Stark shift of iodo(methyl)germane at 20 kV/cm

Treat iodo(methyl)germane (SMILES [CH3][GeH2][I]) as a rigid rotor with principal axes a, b and c, ignoring nuclear spin. Its calculated dipole (B3LYP/def2-SVPD) is 2.33 D along the a axis and 0.37 D along the b axis. With no angular momentum about the field, a state is a function of the field's direction n = (x, y, z) in the frame (a, b, c). In GHz, with its rounded rotational constants, a coupling of 0.5034 per D·kV/cm and L = −i n×∇ on the unit sphere,

H = 10.3 L_x² + 1.26 L_y² + 1.14 L_z² − 23.5x − 3.7y.

Bound its lowest eigenvalue E, and how well 20 kV/cm orients the dipole. All claims are about this model, not about experiment.

Bounds, including derived ones and any figure marked "at least", are rounded outwards (lower ones down, upper ones up), and the field term's minimum is rounded down. Gaps and percentages come from the printed bounds.

The field term alone gives E ≥ −23.7895. To use the kinetic energy, take Barta's bound E ≥ min Hψ/ψ with ψ = exp(k·n). The linear part of this local energy is (2.4k_x − 23.5)x + (11.44k_y − 3.7)y, when k_z = 0, and the rest is −10.3(n×k)_x² − 1.26(n×k)_y² − 1.14(n×k)_z². Cancelling the linear part, with k ≈ (9.79, 0.323, 0), proves E ≥ −122, worse than before. The better choice k = (2.76, 0.2, 0) has

Hψ/ψ ≈ −16.876x − 1.412y − 0.0456x² + 1.2586xy − 8.6841y² − 10.0102z².

Add 10.011(x² + y² + z² − 1), which is zero, and complete the squares:

9.965(x + 0.06315y − 0.8467)² + 1.287(y − 0.1345)² + 0.000824z² − 17.179.

Done in exact fractions, this gives E ≥ −17.180.

From above, k = (3.1, 0.22, 0) has |⟨n⟩| = coth 2|k| − 1/(2|k|) = 0.8391223, with |k| = 3.107797, and energy (0.8391223/3.107797)(1.2·3.1² + 5.72·0.22² − 23.5·3.1 − 3.7·0.22). Hence E ≤ −16.701.

For a convergent ladder, keep the spherical harmonics up to J, and within the rest replace the field term by its minimum, about −23.7895. That lowers H and leaves only shell J + 1 coupled; higher shells lie above 1.14(J + 2)(J + 3) − 23.7895. At J = 0 the coupled levels solve E = −23.5²/[3(−21.39 − E)] − 3.7²/[3(−12.35 − E)], the rest of shell 1 lies at −12.23, and the bound is the least of all these.

J | lower | Ritz (upper) | gap/|E| | time
0 | −29 | 0 | 173% | 6 ms
1 | −25 | −12 | 78% | 7 ms
2 | −19.4 | −15.8 | 22% | 9 ms
3 | −16.92 | −16.59 | 2.0% | 9 ms
4 | −16.724 | −16.706 | 0.11% | 9 ms
5 | −16.71620 | −16.71560 | 0.0036% | 9 ms
6 | −16.715996 | −16.715982 | 8.4×10⁻⁵% | 10 ms
7 | −16.715993 | −16.715991 | 1.2×10⁻⁵% | 20 ms

So the exponentials miss E by 2.8% from below and 0.090% from above, and the ladder passes them at J = 3 and J = 4. Second-order perturbation theory, −(23.5²/2.4 + 3.7²/11.44)/3 = −77.1, is too low by at least 60. Harmonic libration about the field, with quanta 7.365 and 8.388, gives half their sum less 23.7895, or −15.91, too high by at least 0.80. Taken alone, the dipole along a gives [−16.605, −16.604] and the dipole along b gives [−0.39186, −0.39185]; their sum is too low by at least 0.27.

E is concave in the field, and its slope against the relative field is −√(23.5² + 3.7²)⟨cos⟩, for the angle between dipole and field. At 19.8 and 20.2 kV/cm it is at least −16.51719 and −16.91499, against at most −16.71599 midway. So (−16.51719 + 16.71599)/0.01 ≤ √(23.5² + 3.7²)⟨cos⟩ ≤ (−16.71599 + 16.91499)/0.01, and for iodo(methyl)germane ⟨cos⟩ lies in [0.83566, 0.83651]. The last Ritz state has ⟨n⟩ = (0.837, 0.061, 0), uncertified, for a dipole along (0.988, 0.156, 0). The next eigenvalue of this H, 2.4 above E without a field, lies in [−3.511983, −3.511957] by the last row's matrices, which is 13.2040 to 13.2041 above it.

Gaps and ratios use the printed bounds unless stated. Intermediate decimals and uncertified values are each rounded from full precision. The comparisons with E use the table's best bounds, which are tighter than the worked exponentials'.